Zero-point isotope shift between ²⁷Al²⁸Si and ²⁷Al²⁹Si

The ⁴Σ⁻ state of ²⁷Al²⁸Si, not rotating and with electron spin ignored, is modelled in cm⁻¹ on the whole line by

H = −1.76737 d²/dx² + V, V = 20640y² − 1100y³ + 1600y⁴ − 400y⁵, y = 1 − e⁻ˣ < 1.

Here x = 1.2(r − 2.427) for a bond length r in Å, and the reduced mass 13.7351 u gives the kinetic coefficient K = 1.76737. V was fitted to CCSD(T)/def2-TZVPP energies from 2.15 to 2.90 Å (rms error 3 cm⁻¹ about its unrounded minimum) and made to keep a single well outside that range; the rounded numbers define H.

For ²⁷Al²⁹Si (reduced mass 13.9717 u) V is the same and K = 1.73744. With E(K) the lowest eigenvalue, bound Δ = E(1.76737) − E(1.73744), and the rms spread of r in ²⁷Al²⁸Si. All claims are about this model, not about experiment.

Bounds, including derived ones and any figure marked "at least", are rounded outwards (lower ones down, upper ones up). Percentages of Δ come from the printed bounds, and ⟨V⟩ is the printed upper bound less the kinetic energy.

Sturm's theorem gives V ≥ 20430y², a Morse curve, so at each K used below

E(K) ≥ √(20430K) − K/4.

This is 189.57 for ²⁷Al²⁸Si and 187.96 for ²⁷Al²⁹Si. The state exp(−px − be⁻ˣ) has kinetic energy Kp/2. For ²⁷Al²⁸Si, p = 107.66 and b = 108.2 give 95.13753 and ⟨V⟩ ≈ 95.49021, so E ≤ 190.62774, with energy variance 0.8502. For ²⁷Al²⁹Si, p = 108.56 and b = 109.1 give 94.30824 and ⟨V⟩ ≈ 94.70158, so E ≤ 189.00982, with energy variance 0.8394. From V ≥ 20400y², the next levels are at least 565.6 and 560.8. Temple's inequality subtracts 0.8502/374.97 and 0.8394/371.79, leaving the lower bounds 190.62546 and 189.00755.

Subtracting gives 0.5 ≤ Δ ≤ 2.7 with the Morse bound. But H is linear in K, so E(K) is concave, and the slope Δ/0.02993 lies between those of chords reaching a distance h further out on either side, to fictitious masses. Errors in E are then multiplied by 0.02993/h, while curvature costs more as h grows. With h = 0.3, the Morse formula gives E(2.06737) ≥ 204.99 and E(1.43744) ≥ 171, so

(204.99 − 190.62774)/0.3 ≤ Δ/0.02993 ≤ (189.00982 − 171)/0.3, or 1.43 ≤ Δ ≤ 1.80.

The table repeats this with three grades of bound on E, each also calculated at the fictitious masses. The last multiplies the trial state by a sextic in y (4 ms per mass), which gives [190.6270310, 190.6270311] and [189.0091196, 189.0091197] for the two real ones.

Δ from | Morse | Temple | Temple, 7 functions
subtraction | [0.5, 2.7] | [1.6156, 1.6202] | [1.6179113, 1.6179115]
h = 0.9 | [1.40, 1.95] | [1.44, 1.92] | [1.44, 1.92]
h = 0.3 | [1.43, 1.80] | [1.54, 1.71] | [1.54, 1.71]
h = 0.07 | [1.13, 2.08] | [1.594, 1.643] | [1.595, 1.642]
h = 0.02 | [0.0, 3.2] | [1.603, 1.633] | [1.606, 1.630]
h = 0.003 | [−9, 13] | [1.585, 1.649] | [1.610, 1.626]

With the Morse bound, chords at h = 0.3 narrow the width from 136% of Δ to 23%. With Temple's, subtraction (0.28% of Δ) beats the best chords (1.9%, at h = 0.02). With 7 functions, subtraction (1.2×10⁻⁵% of Δ) beats the best chords (0.99%, at h = 0.003). The table's best ends give 1.6179113 ≤ Δ ≤ 1.6179115 cm⁻¹. The harmonic rule √20640·(√1.76737 − √1.73744) = 1.62412 is too high by at least 0.0062; less the Morse term 0.02993/4 it is 1.61664, too low by at least 0.0012.

The slope dE/dK is ⟨−d²/dx²⟩. Chords to K = 1.76737 ± 0.002, with 11 functions, put it between 53.81 and 53.842, so Heisenberg's inequality gives Var x ≥ 1/(4·53.842). In the other direction, the sum rule Σₙ(Eₙ − E₀)|x₀ₙ|² = 1.76737 gives Var x ≤ 1.76737/(E₁ − E₀). From V ≥ 20400y², E₂ ≥ 938, and Lehmann's method with 10 functions proves E₁ − E₀ ≥ 378.558. Dividing by the scale 1.2 Å⁻¹, the rms spread of r in ²⁷Al²⁸Si lies in [5.678, 5.694] pm. A grid solution has 5.687 pm, with 0.52% of the sum rule beyond n = 1 (both uncertified). The harmonic value 5.66837 pm is too low by at least 0.0096 pm.

Gaps and ratios use the printed bounds unless stated. Intermediate decimals and uncertified values are each rounded from full precision.